Two-electron density-matrix bounds for HNNO with N2–O at 2 Å, (7e, 7o)

The model geometry is planar Cs, with these bond lengths in Å: N1–N2 1.23; N2–O 1.19; N1–H 1.03. Angles: O–N2–N1 133°, H–N1–N2 108°. Dihedral: H–N1–N2–O 180°. From there N2–O is set to 2 Å, the pieces moving rigidly. H is the Coulomb Hamiltonian of 7 electrons in the 7 natural orbitals of a ²A′ CASSCF/cc-pVDZ solution, with 8 inner orbitals (6 a′, 2 a″) kept full. This finite model is defined by its integrals in double precision, and its lower bounds say nothing about the continuum.

Orbitals (Cs labels; main atomic weights):
1 (a′): on N2; N2 2s 59%, N2 2p 36%
2 (a′): σ(N1–H); N1 2p 51%, H 1s 32%
3 (a′): σ(N2–O); O 2p 53%, N2 2p 40%
4 (a′): O 2p
5 (a′): σ*(N2–O); N2 2p 46%, O 2p 44%
6 (a′): σ*(N1–H); H 1s 55%, N1 2p 28%
7 (a″): π*(N1–N2); N2 2p 47%, N1 2p 35%, non-valence 18%

The determinant Φ with occupations |2221000⟩ and unpaired spins up lies at −184.0764 hartree. E is H's lowest doublet eigenvalue, in millihartree (mEh) from there, and −E will be called the correlation energy. How closely does each positivity condition bound E, and what does it forbid?

Energy bounds are rounded outwards (lower ones down, upper ones up). The gaps and percentages that follow come from the printed numbers, and are rounded down where marked ≥.

⟨H⟩ is linear in the one- and two-electron density matrices (the moments), so its minimum under conditions that every state obeys is a lower bound, here certified in interval arithmetic. The minimizing moments are called the optimum. With annihilators a, occupations n = a†a and their total N, ⟨B†B⟩ ≥ 0 for any linear combination B of monomials aa (D), a†a† (Q) or a†a (G). For aaa (T1) or a†aa (T2), the three-electron terms cancel in ⟨B†B + BB†⟩ ≥ 0. With S_z = S = 1/2, the sum rules are ⟨X(N↑ − 4)⟩ = ⟨X(N↓ − 3)⟩ = ⟨XS₊⟩ = 0 for X = 1 or a†a. They fix 6 ↑↑, 12 ↑↓ and 3 ↓↓ electron pairs, and 3, 12 and 6 hole pairs. The 1,107 distinct moments fill blocks of these sizes.
operators | A′ | A″
D, Q, ΔS_z = 0 | 37 | 12
D, Q, ΔS_z = ±1 | 15 | 6
G, ΔS_z = 0 | 74 | 24
G, ΔS_z = ±1 | 37 | 12
T1, ΔS_z = ±1/2 | 96 | 51
T1, ΔS_z = ±3/2 | 20 | 15
T2, ΔS_z = ±1/2 | 330 | 160
T2, ΔS_z = ±3/2 | 96 | 51

H couples Φ by V = 228 mEh to a function with occupations |2201200⟩ that lies Δ = 333 above it, so those two alone reach about Δ/2 − √(V² + Δ²/4) = −116. Full CI (420 ²A′ functions) gives a state Ψ with the leading weights |2221000⟩ 0.702, |2201200⟩ 0.183, |2211100⟩ 0.097, |2021020⟩ 0.0055, |0221002⟩ 0.0040, |2001220⟩ 0.0015 and occupations 1.987, 1.981, 1.527, 1.001, 0.473, 0.019, 0.012. Ψ proves E ≤ −156.5469 and is numerically exact, so a lower bound's gap to that is its own slack. Among cheaper upper bounds, CISD (99 functions) gives −147.7, CISDT (244 functions) gives −150.6 and CISDTQ (369 functions) gives −156.484, with excitations counted by orbital occupations.

In the ladder, Pauli caps each spin orbital at one electron. An eigenvalue is the least value of a condition's mean square over B with coefficients of norm 1, and the last column has those below −10⁻⁵ of the next two conditions, at each optimum.
conditions | E ≥ | gap | gap over −E | seconds | eigenvalues
D | −3245 | 3088.4531 | 1973% | 0.7 | Q −2.5, G −8.8
D+Pauli | −2755 | 2598.4531 | 1660% | 0.6 | Q −1.0, G −4.6
DQ | −709 | 552.4531 | 353% | 0.5 | G −1.3, T1 −0.50
DG | −173.75 | 17.2031 | 11% | 0.9 | Q −0.080, T1 −0.078
DQG | −161.13 | 4.5831 | 2.9% | 1.0 | T1 −0.0062, T2 −0.0075
DQG+T1 | −157.801 | 1.2541 | 0.80% | 2.1 | T2 −0.0023
DQG+T2 | −156.6074 | 0.0605 | 0.039% | 9.9 | T1 −0.00007
DQG+T1+T2 | −156.5949 | 0.0480 | 0.031% | 11 | –

D alone lets orbital 2 [σ(N1–H)] hold 3.42 electrons, and Pauli closes 16% of the D gap.

The D+Pauli optimum violates Q, for example on orbital 2 [σ(N1–H)]. For B = a†₂↑a†₂↓, B†B = (1−n₂↑)(1−n₂↓) = 1 − n₂↑ − n₂↓ + n₂↑n₂↓ has the mean 0.008 in Ψ, but −0.955 in that optimum. In all, Q closes 79% of the D+Pauli gap. Imposing this inequality alone gives E ≥ −2428, or 16% of the gain from Q.

The DQ optimum violates G, for example on orbitals 4 [O 2p] and 7 [π*(N1–N2)]. For B = a†₄↑a₇↓, B†B = (1−n₄↑)n₇↓ = n₇↓ − n₄↑n₇↓ has the rounded mean 0.000 in Ψ, but −0.365 in that optimum. In all, G closes 99.2% of the DQ gap. Imposing this inequality alone gains next to nothing. All of G on these 2 orbitals gives E ≥ −706, or 0.5% of the gain from G.

The DG optimum violates Q, for example on orbitals 1 [on N2], 3 [σ(N2–O)] and 5 [σ*(N2–O)]. Take B₁ = a†₅↑a†₅↓, B₂ = a†₃↑a†₃↓ and B₃ = a†₁↑a†₁↓.
rounded mean of | Ψ | DG
B₁†B₁ = (1−n₅↑)(1−n₅↓) = 1 − n₅↑ − n₅↓ + n₅↑n₅↓ | 0.713 | 0.702
B₂†B₂ = (1−n₃↑)(1−n₃↓) = 1 − n₃↑ − n₃↓ + n₃↑n₃↓ | 0.186 | 0.189
B₃†B₃ = (1−n₁↑)(1−n₁↓) = 1 − n₁↑ − n₁↓ + n₁↑n₁↓ | 0.006 | 0.009
B₁†B₂ = a₅↓a₅↑a†₃↑a†₃↓ = a†₃↑a†₃↓a₅↓a₅↑ | −0.363 | −0.356
B₁†B₃ = a₅↓a₅↑a†₁↑a†₁↓ = a†₁↑a†₁↓a₅↓a₅↑ | −0.010 | −0.076
B₂†B₃ = a₃↓a₃↑a†₁↑a†₁↓ = a†₁↑a†₁↓a₃↓a₃↑ | 0.005 | −0.029
For B = B₁ + 2B₂ + 2B₃, the last column gives ⟨B†B⟩ = 0.702 + 4×0.189 + 4×0.009 − 4×0.356 − 4×0.076 − 8×0.029 = −0.466, against 0.029 in Ψ. In all, Q closes 73% of the DG gap. Imposing this 3×3 block alone gives E ≥ −171.23, or 20% of the gain from Q. All of Q on these 3 orbitals gives E ≥ −168.73, or 40% of that gain.

The DQG optimum violates T1, for example on orbitals 1 [on N2], 3 [σ(N2–O)], 5 [σ*(N2–O)] and 7 [π*(N1–N2)]. Take B₁ = a₇↑a₃↓a₁↑ and B₂ = a₇↓a₅↑a₁↑ (braces are anticommutators).
rounded mean of | Ψ | DQG
{B₁†, B₁} = n₁↑n₃↓n₇↑ + (1−n₁↑)(1−n₃↓)(1−n₇↑) = 1 − n₁↑ − n₃↓ − n₇↑ + n₁↑n₃↓ + n₁↑n₇↑ + n₃↓n₇↑ | 0.0004 | −0.0006
{B₂†, B₂} = n₁↑n₅↑n₇↓ + (1−n₁↑)(1−n₅↑)(1−n₇↓) | 0.0002 | −0.0007
{B₁†, B₂} = [n₁↑ + (1−n₁↑)]a†₃↓a†₇↑a₇↓a₅↑ = a†₃↓a†₇↑a₇↓a₅↑ | 0.0000 | 0.0024
The last column's −0.0007 for B₂ is already impossible, and the cross term makes it worse. For B = B₁ − B₂, ⟨B†B + BB†⟩ = −0.0006 − 0.0007 − 2×0.0024 = −0.0061, against 0.0006 in Ψ. In all, T1 closes 73% of the DQG gap. Imposing this 2×2 block alone gives E ≥ −161.04, or 2.7% of the gain from T1. All of T1 on these 4 orbitals gives E ≥ −160.50, or 19% of that gain.

The DQG optimum violates T2, for example on orbitals 4 [O 2p] and 7 [π*(N1–N2)]. For B = a†₇↑a₇↓a₄↓, {B†, B} = n₄↓(1−n₇↑)n₇↓ + (1−n₄↓)n₇↑(1−n₇↓) = n₇↑ − n₄↓n₇↑ + n₄↓n₇↓ − n₇↑n₇↓ has the rounded mean 0.0000 in Ψ, but −0.0018 in that optimum. In all, T2 closes 99% of the DQG gap. Imposing this inequality alone gives E ≥ −161.11, or 0.4% of the gain from T2. All of T2 on these 2 orbitals gives E ≥ −161.06, or 1.5% of that gain.

T2 closes 96% of the DQG+T1 gap. Its eigenvalue −0.0023 at that optimum belongs to B = 0.46 n₇↓a₁↑ + 0.44 n₇↑a₁↑ − 0.36 n₁↓a₁↑ − 0.18 a†₂↑a₅↑a₁↑ − 0.16 a†₂↓a₅↓a₁↑ + …

The optima's moments, here and above, are uncertified. In this selection, n with no arrow counts both spins, and S is an orbital's spin.
rounded mean of | Ψ | DQG+T1+T2 | DQG+T1 | DQG | DQ
n₁ | 1.987 | 1.987 | 1.986 | 1.982 | 1.405
n₂ | 1.981 | 1.981 | 1.980 | 1.978 | 1.609
n₃ | 1.527 | 1.527 | 1.526 | 1.530 | 1.081
n₄ | 1.001 | 1.001 | 1.002 | 1.003 | 0.999
n₅ | 0.473 | 0.473 | 0.473 | 0.469 | 0.920
n₆ | 0.019 | 0.019 | 0.020 | 0.021 | 0.389
n₇ | 0.012 | 0.013 | 0.014 | 0.017 | 0.598
a†₅↑a†₅↓a₃↓a₃↑ | −0.363 | −0.363 | −0.362 | −0.359 | −0.271
a†₆↑a†₆↓a₂↓a₂↑ | −0.088 | −0.088 | −0.089 | −0.091 | −0.075
a†₇↑a†₇↓a₁↓a₁↑ | −0.075 | −0.075 | −0.076 | −0.084 | −0.063
S₄·S₅ | −0.049 | −0.049 | −0.049 | −0.048 | −0.102
S₃·S₅ | 0.025 | 0.025 | 0.025 | 0.023 | 0.204

So −156.5949 ≤ E ≤ −156.5469. CISD provably holds at least 147.7/161.13 ≥ 91.6% of the correlation energy by DQG, and 147.7/156.5949 ≥ 94.3% by DQG+T1+T2.